Quantum bond vibrations in a C₂₂H₁₄ skeleton with five six-membered rings

In a Su–Schrieffer–Heeger model without Coulomb terms, 22 π electrons in all, each of spin ½, move on 22 carbon atoms, bonded along 1–2–3–4–5–6–7–8–9–10–1, 3–8, 6–14–13–12–11–7, 12–18–19–20–21–22–17–18, 13–15–16–17. The one-electron matrix h has −t on each of the 26 bonds, and each t is the coordinate of its own untruncated oscillator, with the potential (t − 1)²/κ and the quantum ω. In units of an unstrained bond's hopping, κ = 0.6 and ω = 0.2. Enclose the ground energy E, counted from the free oscillators' zero-point energy.

Bounds are rounded outwards (lower ones down, upper ones up), and both terms of a bond's energy are rounded so as to lower it. The tables' gaps come from the printed numbers.

At t = 1, det(x + h) = (x − 1)(x + 1)(x² − x − 1)(x² + x − 1)(x² − x − 3)(x² + x − 3)(x¹² − 15x¹⁰ + 81x⁸ − 199x⁶ + 229x⁴ − 111x² + 16). The occupied Hückel levels are −2.522, −2.303, −1.940, −1.618, −1.512, −1.303, −1.258, −1.000, −0.874, −0.618, −0.492, which before rounding give −30.879. A Lewis structure that doubles 1–10, 2–3, 4–5, 6–14, 7–11, 8–9, 12–13, 15–16, 17–22, 18–19, 20–21, at t = 1.6, gives E ≤ −11·2.6 = −28.6.

At any geometry the electrons' energy is at least −tr|X|, with X = h − μ, and tr|X| ≤ tr(A + XA⁻¹X)/2 for every matrix A > 0. That is quadratic in the t's, so H lies above a set of softened harmonic oscillators. For μ = 0 and a diagonal A, each atom adds −A/2. A bond gains −ct², with c the mean of 1/A on its two atoms, and its ground energy is −c/(1 − κc) + (ω/2)(√(1 − κc) − 1).
A = 2.2, as in McClelland's bound, gives E ≥ −22·1.1 − 26(0.625 + 0.0148) = −40.8348. Better, take A = 2 on the 14 atoms with two bonds and 2.4 on the eight atoms with three bonds:
eight bonds of type 2–2: c = 1/2, 1 − κc = 7/10, energy −0.7143 − 0.0164
twelve bonds of type 2–3: c = 11/24, 1 − κc = 29/40, energy −0.6322 − 0.0149
six bonds of type 3–3: c = 5/12, 1 − κc = 3/4, energy −0.5556 − 0.0134
So E ≥ −(14·2 + 8·2.4)/2 − 8·0.7307 − 12·0.6471 − 6·0.569 = −40.6248.

From above, relaxing the bonds to t = 1 + κp, with p the bond order, moves the levels to −3.37, −3.09, −2.66, −2.22, −2.08, −1.75, −1.71, −1.33, −1.25, −0.90, −0.74, at an elastic cost of 5.672. From the unrounded levels, that determinant gives E ≤ −36.530, and mixing in states with one phonon and one electron–hole pair gives E ≤ −36.666 (40 ms). The unrounded levels' HOMO–LUMO gap goes from 0.983 to 1.490. The tables give upper minus lower bound relative to the upper bound's gain over Hückel, here 5.787. The choice A = |X|, with μ at the Fermi level, makes the inequality exact at one geometry. At the relaxed one its diagonal is 1.86, 1.80, 2.13, 1.80, 1.80, 2.13, 2.10, 2.10, 1.81, 1.85, 1.74, 2.10, 2.13, 1.72, 1.80, 1.80, 2.13, 2.10, 1.81, 1.85, 1.86, 1.80. The first two rows are worked above, and each later bound is a separate certificate with a full matrix A.
A | E ≥ | gap
a number | −40.8348 | 72%
by number of bonds | −40.6248 | 68%
|X| with every t ≈ 1.36 | −37.191 | 9.1%
|X| at the relaxed geometry | −37.089 | 7.3%
optimized (10 ms) | −37.081 | 7.2%

At the relaxed geometry the comparison potential touches the true one and is convex, so for classical nuclei that geometry is the global minimum (to 10⁻⁶ in energy). The optimized A leaves frequencies of 0.71 to 0.87 times ω. Against the determinant it loses 0.551, 1.5% of that in the potential's minimum and 98.5% in zero-point energy, while the phonon admixture gains 0.136. Uncertified:
bonds | Hückel p | relaxed t | mean t in the lower bound
1–2, 9–10, 19–20, 21–22 | 0.70 | 1.43 | 1.42
1–10, 20–21 | 0.63 | 1.37 | 1.36
2–3, 17–22 | 0.58 | 1.35 | 1.34
3–4, 16–17 | 0.50 | 1.28 | 1.28
3–8, 17–18 | 0.54 | 1.34 | 1.33
4–5, 15–16 | 0.78 | 1.49 | 1.47
5–6, 13–15 | 0.50 | 1.27 | 1.28
6–7, 12–13 | 0.51 | 1.32 | 1.31
6–14, 13–14 | 0.61 | 1.37 | 1.37
7–8, 12–18 | 0.45 | 1.25 | 1.26
7–11, 11–12 | 0.62 | 1.38 | 1.37
8–9, 18–19 | 0.59 | 1.36 | 1.35

one change | range of relaxed t | E ≥, relaxed A | E ≥, optimized A | E ≤ | gap
ω = 0.03 | as above | −36.614 | −36.614 | −36.552 | 1.1%
ω = 0.3 | as above | −37.369 | −37.350 | −36.725 | 11%
ω = 0.5 | as above | −37.928 | −37.876 | −36.830 | 18%
ω = 1 | as above | −39.325 | −39.138 | −37.038 | 34%
κ = 0.1 | 1.04 to 1.08 | −31.929 | −31.929 | −31.848 | 8.4%
κ = 0.2 | 1.09 to 1.16 | −32.972 | −32.970 | −32.814 | 8.1%
κ = 0.3 | 1.13 to 1.24 | −34.008 | −34.005 | −33.778 | 7.8%
κ = 1.2 | 1.47 to 2.01 | −43.175 | −43.154 | −42.437 | 6.2%
κ = 1.5 | 1.57 to 2.29 | −46.198 | −46.171 | −45.328 | 5.8%